Free energy of a spin-1/2 Heisenberg cluster on an antiprism over a 4-gon

Quantum spins a, b, c, d, e, f, g, h of size 1/2 have H = ΣJ S·S′ = a·b + a·h + b·c + c·d + d·e + e·f + f·g + g·h + 3 (a·c + a·g + b·d + b·h + c·e + d·f + e·g + f·h). With ħ and Boltzmann's constant 1, bound F = −T ln Z at T = 2.

Bounds are rounded outwards (lower ones down, upper ones up), and the gaps between them come from the printed numbers.

There are 2⁸ = 256 states. With X = S(S + 1) = 3/4, the means mₙ of Hⁿ over them are m₁ = 0, m₂ = ΣJ²XX′/3 = (8×(3/4)² + 8×9×(3/4)²)/3 = 15 and, with eight triangles, abc, abh, agh, bcd, cde, def, efg and fgh, m₃ = (2/3)ΣΠ(JX) − ΣJ³XX′/6 = (2/3)(8×81/64) − 126/6 = −57/4. Exact integer traces give the next ones as 10011/16, −27045/16, 2651823/64, −26231415/128.

Adding angular momenta, b·(a + c) ≥ −1, 3 c·(a + e) ≥ −3, 3 g·(a + e) ≥ −3, h·(a + g) ≥ −1, 3 d·(b + f) ≥ −3, 3 h·(b + f) ≥ −3, d·(c + e) ≥ −1 and f·(e + g) ≥ −1, so H ≥ −16. Parallel spins give the ceiling 8.

Z/256 is the mean over the spectrum of φ(x) = exp(−(1/2)x), whose derivatives alternate in sign. A Gauss, Radau or Lobatto rule replaces the spectrum by a few weighted nodes with the same first K moments. It fixes none, one or both of those two ends as nodes, and the others are the roots of an orthogonal polynomial. By Hermite's remainder it overestimates Z if it has a node at −16, and otherwise underestimates it.
K = 2: Radau gives (15/271) φ(−16) + (256/271) φ(15/16) ≈ 165.0 + 0.6, so F ≥ −21.310.
   Radau gives (64/79) φ(−15/8) + (15/79) φ(8) ≈ 2.069 + 0.003, so F ≤ −12.547.
K = 3: Lobatto gives 0.020781 φ(−16) + 0.83946 φ(−423/452) + 0.13976 φ(8) ≈ 61.95 + 1.34 + 0.003, so F ≥ −19.386.
   Gauss, from the roots of 20x² + 19x − 300, gives 0.4391 φ(−4.377) + 0.5609 φ(3.427) ≈ 3.918 + 0.101, so F ≤ −13.872.
K = 4: Radau, from the roots of 4516x² − 3969x − 59997, gives 0.0066773 φ(−16) + 0.54156 φ(−3.232) + 0.45176 φ(4.111) ≈ 19.90 + 2.73 + 0.06, so F ≥ −17.335.
   Radau, from the roots of 1132x² + 5205x − 9237, gives 0.25329 φ(−5.9658) + 0.6729 φ(1.368) + 0.07385 φ(8) ≈ 5.001 + 0.340 + 0.001, so F ≤ −14.441.
K = 5: Lobatto, from the roots of x² + 2.9184x − 9.7318, gives 0.0026347 φ(−16) + 0.33463 φ(−4.9032) + 0.6016 φ(1.985) + 0.06110 φ(8) ≈ 7.854 + 3.884 + 0.223 + 0.001, so F ≥ −16.054.
   Gauss, from the roots of x³ + 2.2786x² − 39.548x − 19.929, gives 0.14015 φ(−7.3135) + 0.6192 φ(−0.4929) + 0.2406 φ(5.528) ≈ 5.429 + 0.792 + 0.015, so F ≤ −14.751.
K = 6: Radau, from the roots of x³ − 0.36071x² − 37.228x + 15.135, gives 0.0012649 φ(−16) + 0.21357 φ(−6.123) + 0.60730 φ(0.4068) + 0.17787 φ(6.077) ≈ 3.771 + 4.562 + 0.496 + 0.009, so F ≥ −15.449.
   Radau, from the roots of x³ + 8.245525x² − 12.11157x − 68.61847, gives 0.064732 φ(−8.7326) + 0.4487 φ(−2.570) + 0.4399 φ(3.057) + 0.04669 φ(8) ≈ 5.098 + 1.622 + 0.095 + 0.001, so F ≤ −14.928.

Twenty traces took 0.04 s. Gaps are relative to −T ln 256 − F, which is 3.93 at the last row's midpoint, and some odd K are skipped.
K | F ≥ | F ≤ | gap
6 | −15.449 | −14.928 | 13%
7 | −15.131 | −14.982 | 3.8%
8 | −15.060 | −15.011 | 1.2%
9 | −15.028 | −15.017 | 0.28%
10 | −15.0226 | −15.0198 | 0.071%
12 | −15.020383 | −15.020287 | 0.0024%
14 | −15.0203023 | −15.0203001 | 5.6×10⁻⁵%
For the lower bound at K = 6, the bond-by-bond floor −24 gives −17.128, and the floor −12.04 from a certified diagonalization gives −15.130.

The susceptibility has χT = tr M²e^(−H/T)/Z, with M = ΣSᶻ. The same rules bound that trace, on the spectrum weighted by M², and it is divided by the opposite bound on Z. The mean of M² over all states is ΣX/3 = 2, that of M²H is (2/9)ΣJXX′ = 4, and higher powers of H give 36, 1199/8, 11969/8, 245763/32. With K = 12:
T | F ≥ | F ≤ | χT ≥ | χT ≤
8 | −45.332 | −45.331 | 1.546 | 1.547
4 | −24.159 | −24.158 | 1.183 | 1.184
2 | −15.021 | −15.020 | 0.672 | 0.673
1 | −12.39 | −12.34 | 0.17 | 0.20
1/2 | −13.19 | −11.99 | 0.001 | 0.49